Squares of differential operators for a quartic dispersion

(a) On the line, with p = −i d/dx, let H = p⁴ + 2p² + x⁴. Enclose E₀, the infimum of ⟨H⟩.
(b) As in (a), with H = p⁴ + 4p² + x⁴.
(c) As in (a), with H = p⁴ + 6p² + x⁴.

Bounds are rounded outwards (lower ones down, upper ones up). Gaps and percentages come from the rounded numbers as printed.

(a) H is real, so take ψ real. Products are reduced by parts: ∫fψψ′ = −½∫f′ψ², ∫fψ′ψ″ = −½∫f′ψ′² and ∫fψψ″ = ∫(½f″ψ² − fψ′²).

The squares
  ‖ψ″ + (2/5)ψ‖² = ⟨p⁴ − (4/5)p² + 4/25⟩
  ‖x²ψ − (3/5)ψ‖² = ⟨x⁴ − (6/5)x² + 9/25⟩
  (14/5)‖ψ′ + (9/14)xψ‖² = ⟨(14/5)p² + (81/70)x² − 9/5⟩
  (3/70)‖xψ‖² = ⟨(3/70)x²⟩
add up to ⟨H − 32/25⟩, so E₀ ≥ 32/25 = 1.28.

Mixing xψ′ into the squares does better:
  ‖ψ″ + x²ψ + (7/5)xψ′ + (1/2)ψ‖² = ⟨p⁴ − (1/25)px²p − (12/5)p² + x⁴ − (16/5)x² + 31/20⟩
  (1/25)‖xψ′ + (5/4)ψ‖² = ⟨(1/25)px²p + 1/80⟩
  (22/5)‖ψ′ + (75/88)xψ‖² = ⟨(22/5)p² + (1125/352)x² − 15/4⟩
  (7/1760)‖xψ‖² = ⟨(7/1760)x²⟩
These add up to ⟨H − 35/16⟩, so E₀ ≥ 35/16 > 2.187.

The state e^(−2x²/5) has ⟨p⁴⟩ = 12/25, ⟨p²⟩ = 2/5 and ⟨x⁴⟩ = 75/64, so E₀ ≤ 12/25 + 4/5 + 75/64 = 3923/1600 < 2.452.

The state (1 + x²/3)e^(−2x²/3) has ⟨p⁴⟩ = 140/249, ⟨p²⟩ = 110/249 and ⟨x⁴⟩ = 4833/5312, so E₀ ≤ 140/249 + 220/249 + 4833/5312 = 12513/5312 < 2.356.

So 2.187 ≤ E₀ ≤ 2.356, a gap of 7.3% of the height above the least value of H's Weyl symbol (2.33). Numerically (uncertified) E₀ ≈ 2.3303. On the same scale the lower bounds 1.280 and 2.187 miss it by 45% and 6.2%, and the upper bounds 2.452 and 2.356 by 5.2% and 1.1%.

(b) The squares
  ‖ψ″ + (1/4)ψ‖² = ⟨p⁴ − (1/2)p² + 1/16⟩
  ‖x²ψ − ψ‖² = ⟨x⁴ − 2x² + 1⟩
  (9/2)‖ψ′ + (2/3)xψ‖² = ⟨(9/2)p² + 2x² − 3⟩
add up to ⟨H − 31/16⟩, so E₀ ≥ 31/16 > 1.937.

Mixing xψ′ into the squares does better:
  ‖ψ″ + x²ψ + (11/8)xψ′ + (3/8)ψ‖² = ⟨p⁴ − (7/64)px²p − (17/8)p² + x⁴ − (27/8)x² + 13/8⟩
  (7/64)‖xψ′ + ψ‖² = ⟨(7/64)px²p⟩
  (49/8)‖ψ′ + (36/49)xψ‖² = ⟨(49/8)p² + (162/49)x² − 9/2⟩
  (27/392)‖xψ‖² = ⟨(27/392)x²⟩
These add up to ⟨H − 23/8⟩, so E₀ ≥ 23/8 = 2.875.

The state e^(−3x²/8) has ⟨p⁴⟩ = 27/64, ⟨p²⟩ = 3/8 and ⟨x⁴⟩ = 4/3, so E₀ ≤ 27/64 + 3/2 + 4/3 = 625/192 < 3.256.

The state (1 + x²/3)e^(−7x²/12) has ⟨p⁴⟩ = 637/1584, ⟨p²⟩ = 49/132 and ⟨x⁴⟩ = 9/7, so E₀ ≤ 637/1584 + 49/33 + 9/7 = 35179/11088 < 3.173.

So 2.875 ≤ E₀ ≤ 3.173, a gap of 9.5% of the height above the least value of H's Weyl symbol (3.15). Numerically (uncertified) E₀ ≈ 3.1465. On the same scale the lower bounds 1.937 and 2.875 miss it by 38% and 8.6%, and the upper bounds 3.256 and 3.173 by 3.5% and 0.84%.

(c) The squares
  ‖ψ″ + (1/4)ψ‖² = ⟨p⁴ − (1/2)p² + 1/16⟩
  ‖x²ψ − ψ‖² = ⟨x⁴ − 2x² + 1⟩
  (13/2)‖ψ′ + (7/13)xψ‖² = ⟨(13/2)p² + (49/26)x² − 7/2⟩
  (3/26)‖xψ‖² = ⟨(3/26)x²⟩
add up to ⟨H − 39/16⟩, so E₀ ≥ 39/16 > 2.437.

The state e^(−x²/3) has ⟨p⁴⟩ = 1/3, ⟨p²⟩ = 1/3 and ⟨x⁴⟩ = 27/16, so E₀ ≤ 1/3 + 2 + 27/16 = 193/48 < 4.021.

The state (1 + x²/4)e^(−x²/2) has ⟨p⁴⟩ = 105/332, ⟨p²⟩ = 55/166 and ⟨x⁴⟩ = 537/332, so E₀ ≤ 105/332 + 165/83 + 537/332 = 651/166 < 3.922.

So 2.437 ≤ E₀ ≤ 3.922, a gap of 38% of the height above the least value of H's Weyl symbol (3.89). Numerically (uncertified) E₀ ≈ 3.8853. On the same scale the lower bound misses it by 37%, and the upper bounds 4.021 and 3.922 by 3.5% and 0.94%.